A Delsarte–Yudin test of the cross-polytope in 12 dimensions as a ground state of 1/r² on S¹¹

N = 24 classical particles lie on the unit sphere in ℝ¹², and r is the chord between two. The energy E sums 1/r² over all 276 pairs, and E₀ is its minimum. The candidate is the vectors in ℝ¹² with 1 entry ±1 and any others 0, normalized.

The bounds from lower degrees are rounded down.

A vector that shares j nonzero positions with a given one, i of them with the opposite sign, can be chosen in C(1, j) C(j, i) C(11, 1 − j) 2^(1 − j) ways, and the inner product is j − 2i.

With t = x·y = 1 − r²/2, a pair has f(t) = 1/(2 − 2t). The zonal polynomials of S¹¹ are P₁ = t, P₂ = (12t² − 1)/11, P₃ = (14t³ − 3t)/11, P₄ = (224t⁴ − 84t² + 3)/143, … Decimals are calculated from unrounded values, and then rounded.
t | partners n | f | P₂ | P₃ | P₄
−1 | 1 | 1/4 | 1 | −1 | 1
0 | 22 | 1/2 | −1/11 | 0 | 3/143
So E/N = ½ Σ n f = 45/8. The candidate's structure factors S_k = 1 + Σ n P_k are S₁ = 0, S₂ = 0, S₃ = 0, S₄ = 32/13, so it's a 3-design. Any configuration's S_k are sums of squares, and for h = Σ c_k P_k,
2E/N = 24c₀ − h(1) + Σ n (f − h) + Σ_(k≥1) c_k S_k.
A bound needs h ≤ f and c₁, c₂, … ≥ 0.

Equality needs h to touch f at each of the candidate's values of t, tangentially except at −1. That takes degree 2, which the design's strength covers. The divided differences of f at −1, 0, 0 are
order 0: 1/4, 1/2, 1/2
order 1: 1/4, 1/2
order 2: 1/4
Newton's products expand as
t + 1 = 1 + P₁
(t + 1)t = 1/12 + P₁ + (11/12) P₂
So h = 25/48 + (1/2) P₁ + (11/48) P₂. The slack f − h = (1/4)(t + 1)t²/(1 − t) is nonnegative on [−1, 1).

Hence E₀/N ≥ (24c₀ − h(1))/2 = (24 × 25/48 − 5/4)/2. Both slack sums vanish exactly on the candidate, so it is a ground state, and E₀/N = 5.625000 exactly. Newton's products have no negative coefficient on P₁, P₂, …, so the proof works for every f with nonnegative derivatives: the candidate is universally optimal in Cohn and Kumar's sense.

Lower degrees give 5.51 (degree 1, contacts at −0.043).